Bounds on the charge gap of p-phenylenediamine in the Pariser–Parr–Pople model

The molecule is C₆H₈N₂, with the SMILES Nc1ccc(N)cc1. Its eight heavy atoms, numbered in that order, have one π orbital each, and the eight bonds are 1–2–3–4–5–6, 7–8, 2–8 and 5–7. The Hamiltonian is H = −t Σ hᵢⱼ + Σ εᵢnᵢ + U Σ nᵢ↑nᵢ↓ + Σ Vᵢⱼ(nᵢ − zᵢ)(nⱼ − zⱼ), where hᵢⱼ = Σσ (c†ᵢσ cⱼσ + h.c.) hops along a bond. Here t = 2.4 eV and U = 11.13 eV. The site energy εᵢ is −10 eV on nitrogens 1 and 6, and 0 elsewhere. The core charge zᵢ is 2 on atoms 1 and 6, and 1 elsewhere. The geometry is idealized as flat, with bonds of 1.4 Å, regular rings and radial bonds from the rings. The last sum has each pair of atoms once. At r Å apart, Vᵢⱼ is the Mataga–Nishimoto form U/(1 + Ur/14.4) rounded to 0.01 eV, which at the shortest distances gives 5.35 eV at 1.40 Å, 3.87 eV at 2.425 Å and 3.52 eV at 2.80 Å.

E(N) is the lowest energy of this finite lattice model with N π electrons and any spin. We bound Δ = E(11) + E(9) − 2E(10), the model's ionization energy less its electron affinity.

Bounds are rounded outwards (lower ones down, upper ones up). Differences and percentages come from the printed numbers.

The Hückel levels are −10.6245, −10.5934, −4.4839, −2.4000, −1.9398, 2.4000, 2.7084 and 4.9332 eV, so 10 free electrons close a shell below a gap of 4.3398 eV. Atom by atom, the frontier orbitals are (0.16, −0.54, −0.30, 0.30, 0.54, −0.16, 0.30, −0.30) at −1.9398 eV and (0, 0, 0.50, −0.50, 0, 0, 0.50, −0.50) at 2.4000 eV. The interaction alone is least for occupations such as 12111111, 12112111 and 12212111, with 9, 10 and 11 electrons.

energy | N = 9 | N = 10 | N = 11 | second difference
free electrons | −58.1434 | −60.0832 | −57.6832 | 4.3398
least interaction energy | 5.25 | 11.93 | 25.53 | 6.92
best determinant found (upper bounds) | −33.003 | −29.839 | −19.345 | 7.330
Lanczos vector (upper bounds) | −34.372 | −31.286 | −20.372 | 7.828

The Lanczos vectors have spins 1/2, 0 and 1/2. To prove Δ > 0, lower bounds on E(9) and E(11) must add up to more than 2×(−31.286) = −62.572 eV. For each N we minimize ⟨H⟩ over moments for which ⟨A†B⟩ is a positive semidefinite matrix and ⟨A†(Σnᵢ − N)⟩ = 0, averaging over the four permutations of the atoms that preserve H, and verify the dual solution in interval arithmetic. For N = 9 and 11 every multiplet has a member with total Sᶻ = ½, so that is fixed too. Rung 0 draws A and B from 1, cᵢσ, nᵢ, nᵢ↑nᵢ↓, cᵢ↑cᵢ↓ and the spins Sᵢ, and each later rung adds a family, all together with adjoints, spin-rotated images and i ↔ j.

rung | added | most moments | seconds | E(9) ≥ | E(10) ≥ | E(11) ≥ | Δ ≥ | Δ ≤
0 | – | 137 | 0.5 | −41.970 | −38.365 | −25.353 | −4.751 | 21.986
1 | nᵢ↓cᵢ↑ on the 8 atoms | 193 | 0.5 | −36.649 | −33.311 | −22.775 | 3.148 | 11.878
2 | c†c and cc on all 28 pairs (the D, Q and G conditions) | 1001 | 18 | −34.678 | −31.515 | −20.621 | 7.273 | 8.286
3 | Sᶻᵢcⱼ↑ + S⁻ᵢcⱼ↓ on the 8 bonds | 1115 | 20 | −34.662 | −31.509 | −20.615 | 7.295 | 8.274
4 | nᵢcⱼ↑ on the 8 bonds | 1320 | 22 | −34.636 | −31.501 | −20.593 | 7.343 | 8.258
5 | c†ⱼ↓cᵢ↑cᵢ↓ on the 8 bonds | 1596 | 24 | −34.592 | −31.460 | −20.556 | 7.424 | 8.176
6 | Sᶻᵢcₖ↑ + S⁻ᵢcₖ↓ on the 10 pairs i, k two bonds apart | 2053 | 39 | −34.567 | −31.424 | −20.528 | 7.477 | 8.104

Rung 1 is the first to prove Δ > 0. By the last, 10 electrons are favoured over both 9 and 11 for every chemical potential between −31.286 + 34.567 = 3.281 and −20.528 + 31.286 = 10.758 eV. From rung 2 on, the interaction provably widens the free gap of 4.3398 eV. Rung 4 shows that the determinants' 7.330 eV is too low. The last brackets on the three energies are 0.195, 0.138 and 0.156 eV wide, which makes that on Δ 0.627 eV wide, or 8.0% of the trial states' |Δ|.

Rung 6 gives these bounds when it is told less about the sector.

rung 6 with | E(9) ≥ | E(10) ≥ | E(11) ≥ | Δ ≥ | Δ ≤
no condition on Sᶻ | −34.664 | −31.424 | −20.618 | 7.290 | 8.104
only ⟨Σnᵢ⟩ = N | −34.667 | −31.425 | −20.620 | 7.285 | 8.106

These are some of the last rung's uncertified moments, with the symmetry-averaged trial states' in brackets.

moment | N = 9 | N = 10 | N = 11
⟨n₁⟩ | 1.595 (1.603) | 1.874 (1.876) | 1.920 (1.917)
⟨n₂⟩ | 0.943 (0.934) | 1.027 (1.025) | 1.094 (1.059)
⟨n₃⟩ | 0.981 (0.981) | 1.050 (1.050) | 1.243 (1.262)
Σ⟨nᵢ↑nᵢ↓⟩ | 2.144 (2.198) | 2.875 (2.907) | 3.519 (3.567)